13 spin-polarized electrons on Haldane's sphere at 2l = 24 with V₁, V₃ and V₅ repulsion

N = 13 spin-polarized electrons share the 25 orbitals of one Landau level on a sphere, a finite shell with l = 12. That is the value 2l = 2 N − 2 of the composite-fermion liquid ν = 1/2 state. With n_m the number of pairs of angular momentum 2l − m (m odd), and Haldane's pseudopotentials V_m as coefficients,
H = n₁ + 0.5 n₃ + 0.25 n₅.
Bound the ground-state energy E.

Bounds are rounded outwards (lower ones down, upper ones up), and the certificate's constant down. Gaps come from the printed numbers, and the shares of the excess are rounded to sum to 100%.

The 12 numbers n_m ≥ 0 sum to 78. Spread evenly over the pair states they give 20.35, the mean energy of all 5,200,300 states. The occupations 0011111110000000011111100 of the L_z orbitals give E ≤ 17.34. An unrestricted determinant (0.1 s) gives E ≤ 17.14. The best vector in 110,780 occupation states (21 s) gives E ≤ 16.49. Gaps to the best upper bound are given as shares of the 3.86 gained below that mean.

Minimizing ⟨H⟩ over mean n_m, under conditions that every state obeys, bounds E from below. The rank-k density multipole has the square G_k = 13 + 2 Σ R_k(m) n_m ≥ 0, where the 6j symbol in R_k(m) = 25(−1)^m{12 12 24−m; 12 12 k} makes it a polynomial in x = (24 − m)(25 − m)/312 − 1: R₁ = x, R₂ = (312 x² + x − 104)/207. The twelve holes form h_m = n_m − (1/25) w_m ≥ 0 pairs in a channel of w_m states, so n₁ ≥ 47/25, n₃ ≥ 43/25, n₅ ≥ 39/25 and so on.
The G_k with k ≤ 1 leave the bound at the trivial 0.
With G₁ and G₂ alone, the minimum 11.26 has n₃ ≈ 22.54, n₇ ≈ 38.76 and n₂₃ ≈ 16.70, where R₂ ≈ −0.152, −0.502, 0.981 and G₁ = G₂ = 0. Dually, with rounded multipliers, every V_m ≥ 0.2390 + 0.6848 R₁ + 0.4500 R₂, and Σ R_k n_m ≥ −6.5, so E ≥ 78·0.2390 − 6.5·1.1348 ≥ 11.26.
With G₁, …, G₃ alone, the minimum 13.09 has n₁ ≈ 13.09, n₇ ≈ 47.29, n₁₇ ≈ 3.14 and n₁₉ = 333/23, where R₃ ≈ 0, 0.021, −0.145, −0.486 and G₁ = G₂ = G₃ = 0. Dually, again with rounded multipliers, every V_m ≥ 0.2833 + 0.6517 R₁ + 0.5476 R₂ + 0.1874 R₃, so E ≥ 78·0.2833 − 6.5·1.3867 ≥ 13.08.
With G₁, …, G₆ alone, the minimum 13.98 has n₁ ≈ 9.44, n₃ ≈ 9.09, n₇ ≈ 36.79, n₁₃ ≈ 6.13, n₁₅ ≈ 9.10 and n₂₃ ≈ 7.46, where R₆ ≈ −0.457, 0.335, −0.324, 0.249, −0.143, 0.865 and G₁ = G₂ = G₃ = G₅ = G₆ = 0.
With G₁, …, G₈ alone, the minimum 14.11 has n₁ ≈ 9.03, n₃ ≈ 10.15, n₇ ≈ 35.20, n₁₃ ≈ 12.16, n₁₅ ≈ 1.31, n₁₉ ≈ 0.773 and n₂₁ ≈ 9.37, where R₇ ≈ −0.377, 0.292, −0.024, −0.324, −0.149, 0.380, −0.145 and G₁ = G₂ = G₃ = G₅ = G₆ = G₇ = 0.
Each row gives the bound, and the multipole that its minimum violates most, both from unrounded n_m.
conditions | E ≥ | gap | worst multipole | time
G_k, k ≤ 1 | 0.00 | 427% | G₂ = −62 | <1 ms
G_k, k ≤ 2 | 11.26 | 135% | G₃ = −38 | <1 ms
G_k, k ≤ 3 | 13.09 | 88% | G₆ = −39 | <1 ms
G_k, k ≤ 4 | 13.09 | 88% | G₆ = −39 | 1 ms
G_k, k ≤ 5 | 13.09 | 88% | G₆ = −39 | 1 ms
G_k, k ≤ 6 | 13.98 | 65% | G₁₁ = −10 | 2 ms
G_k, k ≤ 8 | 14.11 | 62% | G₁₀ = −25 | 3 ms
G_k, k ≤ 10 | 14.17 | 60% | G₁₁ = −17 | 4 ms
G_k, k ≤ 12 | 14.59 | 49% | G₁₅ = −5.8 | 4 ms
G_k, k ≤ 16 | 14.74 | 45% | G₁₈ = −1.3 | 6 ms
G_k, k ≤ 20 | 14.86 | 42% | all ≥ 0 | 8 ms
all G_k, holes | 14.86 | 42% | all ≥ 0 | 10 ms

A rounded certificate for the full linear program subtracts
0.3301 G₁ + 0.222 G₂ + 0.0543 G₃ + 0.0059 G₅ + 0.0014 G₆ + 0.0206 G₁₀ + 0.0271 G₁₁ + 0.0926 G₁₆ + 0.0831 G₁₈ + 0.0071 h₁₃
from H, leaving the constant −10.8758 and pair energies ≥ 0.3299. So E ≥ 78·0.3299 − 10.8758 ≥ 14.85. The best trial state's excess of 1.64 over that sits, by unrounded values, in G₁₆ (26%), G₁₈ (25%), G₂ (13%), G₁₁ (11%), G₃ (10%) and G₁₀ (9%), with the other 6% in smaller terms. The unrounded certificate, which isn't printed, proves the stronger 14.86.

For cubic O, O†O + OO† has no three-body part, so it constrains the n_m too. Its positivity for O = a†a†a† (T1: 31 blocks up to 4×4, 60 ms) gives 15.25 (gap 32%). Adding O = a†a†a (T2: 35 blocks up to 12×12, 0.2 s) gives 16.18 (gap 8.0%). In all, 16.18 ≤ E ≤ 16.49, with the lower bound from the run with T2, whose own certificate isn't printed.

The mean n_m for m ≤ 19 at each optimum, and the structure factor from all the unrounded n_m (uncertified):
m | x | spread evenly | linear program | + T1, T2 | best trial
1 | 0.77 | 12.22 | 8.67 | 8.39 | 8.16
3 | 0.48 | 11.18 | 10.47 | 10.97 | 11.03
5 | 0.22 | 10.14 | 3.88 | 9.23 | 11.24
7 | −0.02 | 9.10 | 24.74 | 14.88 | 12.20
9 | −0.23 | 8.06 | 8.34 | 8.91 | 8.98
11 | −0.42 | 7.02 | 4.18 | 6.23 | 6.45
13 | −0.58 | 5.98 | 0.92 | 4.22 | 4.93
15 | −0.71 | 4.94 | 5.25 | 4.20 | 4.22
17 | −0.82 | 3.90 | 3.07 | 3.80 | 3.86
19 | −0.90 | 2.86 | 2.44 | 3.16 | 3.29
G_k/13 for k = 1, …, 12, linear program: 0, 0, 0, 2.22, 0, 0, 0.79, 1.86, 0.24, 0, 0, 0.90.
+ T1, T2: 0.00, 0.06, 0.23, 1.37, 0.48, 0.49, 0.79, 0.95, 0.56, 0.37, 0.38, 0.64.
Best trial: 0.00, 0.07, 0.22, 1.19, 0.65, 0.64, 0.73, 0.76, 0.61, 0.53, 0.50, 0.56.

With the same H and other fluxes:
2l | E ≥ | E ≤
22 | 18.27 | 18.63
23 | 17.18 | 17.52
24 | 16.18 | 16.49
25 | 15.24 | 15.63
The cusp E(23) + E(25) − 2E(24) lies between −0.56 and 0.79, which leaves its sign open.